The first electron miniband of a GaAs/AlGaAs superlattice with five layers in 9.7 nm

At zero in-plane momentum, an electron's envelope u(z) has H = −(d/dz) p (d/dz) + V, with p = (38.1/m) meV nm² for a relative mass m. These model layers repeat without end:

layer | material | d (nm) | V (meV) | m
1 | Al0.4Ga0.6As | 1.2 | 330 | 0.1
2 | GaAs | 2.5 | 0 | 0.067
3 | Al0.4Ga0.6As | 1.5 | 330 | 0.1
4 | GaAs | 2.5 | 0 | 0.067
5 | Al0.1Ga0.9As | 2 | 85 | 0.075

Enclose miniband 1 for all Bloch vectors, in meV.

All bounds are rounded outwards (lower ones down, upper ones up). Widths, gaps and percentages come from the printed bounds.

A free (Neumann) cut lets u jump, so it can only lower the levels. A hard (Dirichlet) one forces u = 0, and can only raise them. Neither leaves any dependence on the Bloch vector. Cutting all five interfaces leaves boxes with levels V + p(jπ/d)², from j = 0 if free and j = 1 if hard. Here p ≈ 381, 568.7, 381, 568.7, 508 and pπ²/d² ≈ 2611, 898, 1671, 898, 1253. Rounded outwards, the free levels start 0, 0 and the hard ones 898, 898.

Cutting through the middles of layers 1 and 3 leaves two wells.

between layers | lowest free levels ≥ | lowest hard levels ≤
1 and 3 | 101.8 | 315.9
3 and 1 | 88.2, 319.2 | 170.1, 618.0

Sorted, these put miniband 1 in [88.2, 170.1] and miniband 2 above 101.8, which doesn't separate them.

Each level is certified by a count. A layer's solution with end values u and w gives ⟨H − E⟩ = a(u² + w²) − 2buw, where q = √(|E − V|/p), a = pq cot qd and b = pq/sin qd (hyperbolic if E < V). Adding these forms gives an exact Schur complement, a cyclic matrix in which neighbouring interfaces couple by −b (the last by +b if u is antiperiodic). So the levels below E number Σ ⌊qd/π⌋, over layers with E > V, plus that matrix's negative pivots (Wittrick–Williams).

By Floquet theory the bottom of miniband 1 is the first periodic level. At E = 93, with p and q unrounded in the later columns:

layer | E − V | q | qd | a | b
1 | −237 | 0.7887 | 0.946 | 407.082 | 274.625
2 | 93 | 0.4044 | 1.011 | 144.109 | 271.390
3 | −237 | 0.7887 | 1.183 | 362.736 | 203.176
4 | 93 | 0.4044 | 1.011 | 144.109 | 271.390
5 | 8 | 0.1255 | 0.251 | 248.644 | 256.686

From the interface before layer 1, the diagonal is 655.726, 551.191, 506.845, 506.845, 392.753 and the corner entry −256.686. These rounded entries have pivots 656, 436, 338, 385, 0.15, of the same signs as the exact ones, so the count is 0 + 0 = 0 and the bottom is above 93.

The top of miniband 1 is the first antiperiodic level. At E = 123.5:

layer | E − V | q | qd | a | b
1 | −206.5 | 0.7362 | 0.883 | 396.099 | 279.674
2 | 123.5 | 0.4660 | 1.165 | 113.840 | 288.424
3 | −206.5 | 0.7362 | 1.104 | 349.725 | 208.880
4 | 123.5 | 0.4660 | 1.165 | 113.840 | 288.424
5 | 38.5 | 0.2753 | 0.551 | 227.799 | 267.302

From the interface before layer 1, the diagonal is 623.898, 509.939, 463.565, 463.565, 341.639 and the corner entry 267.302. These rounded entries have pivots 624, 385, 247, 287, −0.17, of the same signs as the exact ones, so the count is 0 + 1 = 1 and the top is below 123.5.

Bisecting on the same count gives the levels for each choice of cut:

cut at | bottom ≥ | top ≤ | excess over the last row's width | time
every interface | 0 | 898 | 2850% | –
every barrier | 88.2 | 170.1 | 169% | 77 ms
middle of layer 1 only | 93.0 | 127.5 | 13% | 25 ms on average
middle of layer 2 only | 92.99 | 123.67 | 0.79% | –
middle of layer 3 only | 91.2 | 135.4 | 45% | –
middle of layer 4 only | 84.2 | 159.2 | 146% | –
middle of layer 5 only | 77.2 | 151.1 | 143% | –
no cut | 93.02 | 123.46 | – | 28 ms

The free cut in layer 3 loses about 1.8 at the bottom. Adding γu² just after it and subtracting γu² just before it changes nothing in the uncut crystal, but makes the bound 92.57 at γ = 24, 93.02 at γ = 47 and 90.65 at γ = 95 meV nm. These γ are chosen from the uncut crystal's edge state, as about half, once and twice its p(du/dz)/u ≈ 47.3 there.

With no cut, the bottom is also at most 93.03 and the top at least 123.45, so the width lies in [30.42, 30.44]. Miniband 2 starts in [159.51, 159.52], so the gap above lies in [36.05, 36.07].